Energy bounds for the spin-½ XX–Ising chain with bonds from the substitution A → AB, B → AABB

An infinite chain has spins Sₙ of length ½ (ħ = 1). A bond of type A adds SˣₙSˣₙ₊₁ + SʸₙSʸₙ₊₁ to H, and one of type B adds 0.25 SᶻₙSᶻₙ₊₁. The letters are those of the infinite word that A → AB, B → AABB generates. Bound the ground-state energy per site, e.

Bounds are rounded outwards (lower ones down, upper ones up). Gaps come from the printed bounds.

The word begins ABAABBABABAABBAABBABAABB. The letter counts transform by [[1, 2], [1, 2]], with leading eigenvalue 3, so A and B have frequencies 1/2 and 1/2. Counting longer words in the substituted ones gives theirs likewise. Share each term equally among the windows of three spins that hold it. H is the sum of the windows' operators, so e is at least the mean of their lowest levels.

bonds | frequency | operator | lowest level
AA | 1/6 | 0.5 (Sˣ₁Sˣ₂ + Sʸ₁Sʸ₂) + 0.5 (Sˣ₂Sˣ₃ + Sʸ₂Sʸ₃) | −√2/4 ≈ −0.35355
AB | 1/3 | 0.5 (Sˣ₁Sˣ₂ + Sʸ₁Sʸ₂) + 0.125 Sᶻ₂Sᶻ₃ | −√65/32 ≈ −0.25195
BA | 1/3 | 0.125 Sᶻ₁Sᶻ₂ + 0.5 (Sˣ₂Sˣ₃ + Sʸ₂Sʸ₃) | −√65/32 ≈ −0.25195
BB | 1/6 | 0.125 Sᶻ₁Sᶻ₂ + 0.125 Sᶻ₂Sᶻ₃ | −0.0625

So e ≥ −0.2374.

On four spins equal shares give −0.2297. Shares may depend on the word, if they still add up along the chain. These optimized and rounded ones do better:

bonds | frequency | operator | lowest level
AAB | 1/6 | 0.45 (Sˣ₁Sˣ₂ + Sʸ₁Sʸ₂) + 0.5 (Sˣ₂Sˣ₃ + Sʸ₂Sʸ₃) + 0.15 Sᶻ₃Sᶻ₄ | −0.3556
ABA | 1/6 | 0.05 (Sˣ₁Sˣ₂ + Sʸ₁Sʸ₂) − 0.05 Sᶻ₂Sᶻ₃ + 0.05 (Sˣ₃Sˣ₄ + Sʸ₃Sʸ₄) | −√17/80 ≈ −0.0515
ABB | 1/6 | 0.05 (Sˣ₁Sˣ₂ + Sʸ₁Sʸ₂) + 0.1 Sᶻ₂Sᶻ₃ | −√2/40 ≈ −0.0354
BAA | 1/6 | 0.15 Sᶻ₁Sᶻ₂ + 0.5 (Sˣ₂Sˣ₃ + Sʸ₂Sʸ₃) + 0.45 (Sˣ₃Sˣ₄ + Sʸ₃Sʸ₄) | −0.3556
BAB | 1/6 | 0.15 Sᶻ₁Sᶻ₂ + 0.9 (Sˣ₂Sˣ₃ + Sʸ₂Sʸ₃) + 0.15 Sᶻ₃Sᶻ₄ | −3√37/40 ≈ −0.4562
BBA | 1/6 | 0.1 Sᶻ₂Sᶻ₃ + 0.05 (Sˣ₃Sˣ₄ + Sʸ₃Sʸ₄) | −√2/40 ≈ −0.0354

So e ≥ −0.2150.

On five spins equal shares give −0.2244. These optimized and rounded ones do better:

bonds | frequency | operator | lowest level
AABB | 1/6 | 0.15 (Sˣ₁Sˣ₂ + Sʸ₁Sʸ₂) + 0.25 (Sˣ₂Sˣ₃ + Sʸ₂Sʸ₃) + 0.1 Sᶻ₃Sᶻ₄ | −0.1550
ABAA | 1/9 | 0.2 (Sˣ₁Sˣ₂ + Sʸ₁Sʸ₂) + 0.2 Sᶻ₂Sᶻ₃ + 0.65 (Sˣ₃Sˣ₄ + Sʸ₃Sʸ₄) + 0.55 (Sˣ₄Sˣ₅ + Sʸ₄Sʸ₅) | −0.5306
ABAB | 1/18 | 0.2 (Sˣ₁Sˣ₂ + Sʸ₁Sʸ₂) + 0.1 Sᶻ₂Sᶻ₃ + 0.4 (Sˣ₃Sˣ₄ + Sʸ₃Sʸ₄) | −√145/40 ≈ −0.3010
ABBA | 1/6 | 0 | 0
BAAB | 1/6 | 0.2 (Sˣ₂Sˣ₃ + Sʸ₂Sʸ₃) + 0.2 (Sˣ₃Sˣ₄ + Sʸ₃Sʸ₄) + 0.15 Sᶻ₄Sᶻ₅ | −0.1652
BABA | 1/6 | 0.1 Sᶻ₁Sᶻ₂ + 0.4 (Sˣ₂Sˣ₃ + Sʸ₂Sʸ₃) + 0.05 Sᶻ₃Sᶻ₄ | −√265/80 ≈ −0.2035
BBAA | 1/18 | 0.25 Sᶻ₂Sᶻ₃ + 0.65 (Sˣ₃Sˣ₄ + Sʸ₃Sʸ₄) + 0.55 (Sˣ₄Sˣ₅ + Sʸ₄Sʸ₅) | −0.4573
BBAB | 1/9 | 0.15 Sᶻ₂Sᶻ₃ + 0.4 (Sˣ₃Sˣ₄ + Sʸ₃Sʸ₄) | −√265/80 ≈ −0.2035

So e ≥ −0.2110.

From above, cut the chain into blocks in symmetrized ground states, so that cut bonds average to zero. For example, open blocks have ground energies −0.500 for A, −0.063 for B, −0.742 for AAB, −1.002 for ABA, −0.566 for ABB and −0.515 for BAB. Optimized cuts give e ≤ −0.177 for blocks of up to 2 spins, −0.2070 for 4, −0.2074 for 6, −0.20901 for 8, −0.20919 for 10, −0.20931 for 12 and −0.20936 for 14. With up to six, the main blocks are AABBA (67% of the spins) and ABAAB (33%). After 6 substitutions A and B become blocks of 486 and 972 spins that tile the chain with the frequencies of A and B. On them, matrix-product states of bond dimension 16 have energies of at most −101.888 and −203.783, so the mean energy over the mean length gives e ≤ −0.20965.

In the optimized lower bounds below, each window may pass to the next any operator on their common spins, which can beat the shares printed above. A gap is the distance to −0.20965, as a fraction of |e| ≈ 0.20965.

spins | words | equal shares | gap | optimized | gap | time
3 | 4 | −0.2374 | 13% | −0.2374 | 13% | 0.1 s
4 | 6 | −0.2297 | 9.6% | −0.2128 | 1.5% | 0.4 s
5 | 8 | −0.2244 | 7.0% | −0.20988 | 0.11% | 0.9 s
6 | 10 | −0.222 | 5.9% | −0.20984 | 0.091% | 2 s

Hence −0.20984 ≤ e ≤ −0.20965. The lower bound comes from the optimized windows of six spins in this table, by a separate certificate that is not printed.